Anticommutation bounds for the XY model in a field on an 11-site fragment of the body-centred cubic lattice

With Pauli matrices X, Y, Z on 11 sites, H is the sum of
4XᵢXⱼ + YᵢYⱼ on i–j = 1–2, 2–5, 2–6, 3–5, 3–6, 4–7, 5–8, 6–8, 7–9, 7–10, 8–9, 8–10, 9–11, 10–11
−2Zᵢ on every site
Bound its lowest eigenvalue E₀.

Bounds, including those on the stars' eigenvalues, are rounded outwards (lower ones down, upper ones up). Percentages come from the printed bounds.

The 39 terms alone give E₀ ≥ −14×4 − 14×1 − 11×2 = −92. If strings P anticommute in pairs, (Σ cP)² = Σ c². Split H into such groups, and add up their minima:
  4X₁X₂ − 2Z₁ ≥ −√20
  Y₁Y₂ + 4X₂X₅ − 2Z₂ ≥ −√21
  Y₂Y₅ + 4X₃X₅ − 2Z₅ ≥ −√21
  4X₂X₆ + Y₃Y₆ − 2Z₆ ≥ −√21
  Y₂Y₆ + 4X₆X₈ ≥ −√17
  Y₃Y₅ + 4X₃X₆ − 2Z₃ ≥ −√21
  4X₄X₇ + Y₇Y₉ ≥ −√17
  Y₄Y₇ − 2Z₄ ≥ −√5
  4X₅X₈ + Y₆Y₈ ≥ −√17
  Y₅Y₈ + 4X₈X₁₀ ≥ −√17
  4X₇X₉ + Y₇Y₁₀ − 2Z₇ ≥ −√21
  4X₇X₁₀ + Y₁₀Y₁₁ − 2Z₁₀ ≥ −√21
  4X₈X₉ + Y₈Y₁₀ − 2Z₈ ≥ −√21
  Y₈Y₉ + 4X₉X₁₁ − 2Z₉ ≥ −√21
  Y₉Y₁₁ + 4X₁₀X₁₁ − 2Z₁₁ ≥ −√21
So E₀ ≥ −√20 − 9×√21 − 4×√17 − √5 ≥ −64.444.

Halving some terms between two groups does better:
  4X₁X₂ − 2Z₁ ≥ −√20
  Y₁Y₂ + 4X₂X₅ − 2Z₂ ≥ −√21
  Y₂Y₅ + 4X₅X₈ − 2Z₅ ≥ −√21
  4X₂X₆ + Y₆Y₈ − Z₆ ≥ −√18
  Y₂Y₆ + 2X₆X₈ − Z₆ ≥ −√6
  4X₃X₅ + Y₃Y₆ − Z₃ ≥ −√18
  Y₃Y₅ + 4X₃X₆ − Z₃ ≥ −√18
  4X₄X₇ − 2Z₄ ≥ −√20
  Y₄Y₇ + 4X₇X₉ − 2Z₇ ≥ −√21
  Y₅Y₈ + 2X₆X₈ − Z₈ ≥ −√6
  Y₇Y₉ + 4X₈X₉ − 2Z₉ ≥ −√21
  4X₇X₁₀ + Y₈Y₁₀ − Z₁₀ ≥ −√18
  Y₇Y₁₀ + 2X₈X₁₀ − Z₁₀ ≥ −√6
  Y₈Y₉ + 2X₈X₁₀ − Z₈ ≥ −√6
  4X₉X₁₁ + Y₁₀Y₁₁ − Z₁₁ ≥ −√18
  Y₉Y₁₁ + 4X₁₀X₁₁ − Z₁₁ ≥ −√18
So E₀ ≥ −2×√20 − 4×√21 − 6×√18 − 4×√6 ≥ −62.529.

Or split H into stars, each with the field on a site and half of each of its bonds. Their lowest eigenvalues are at least −3.202 for {1,4}, −6.425 for {2,5,6,7,9,10}, −4.583 for {3,11} and −8.328 for {8}, so E₀ ≥ −62.448.

From above, take a stabilizer state with X₁X₂ = X₂X₅ = X₂X₆ = X₃X₅ = X₄X₇ = X₅X₈ = X₇X₉ = X₇X₁₀ = X₈X₉ = X₉X₁₁ = −1. Then X₃X₆ = X₂X₅·X₂X₆·X₃X₅ = −1, X₆X₈ = X₂X₅·X₂X₆·X₅X₈ = −1, X₈X₁₀ = X₇X₉·X₇X₁₀·X₈X₉ = −1 and X₁₀X₁₁ = X₇X₉·X₇X₁₀·X₉X₁₁ = −1. The other 25 terms average 0, as each anticommutes with one of these (Y₁Y₂ with X₂X₅, Y₂Y₅ with X₁X₂, Y₂Y₆ with X₁X₂, Y₃Y₅ with X₂X₅, Y₃Y₆ with X₂X₆, Y₄Y₇ with X₇X₉, Y₅Y₈ with X₂X₅, Y₆Y₈ with X₂X₆, …). So E₀ ≤ −14×4 = −56.

A Lanczos vector on 2048 states certifies E₀ ≤ −58.94732. Relative to that upper bound, the groups are 6.1% off, the stars 5.9% and the stabilizer state 5.0%. A moment bound minimizes ⟨H⟩ requiring only ⟨O†O⟩ ≥ 0, for O in the span of 1 and:
  the 33 single Paulis (68 moments after symmetry): E₀ ≥ −70.001, 19% off
  the 39 terms, knowing only which anticommute (Lovász): E₀ ≥ −62.019, 5.2% off
  the terms, with their true products (161 moments): E₀ ≥ −60.775, 3.1% off
  + all strings on a site or bond (507 moments, 0.5 s): E₀ ≥ −59.007, 0.10% off
  + products of touching terms (988 moments, 2 s): E₀ ≥ −58.9567, 0.016% off

Uncertified means of each type of term:
term | Lovász | last relaxation | a ground state
XX | −0.903 | −0.950 | −0.951
YY | −0.249 | −0.066 | −0.063
Z | 0.362 | 0.219 | 0.219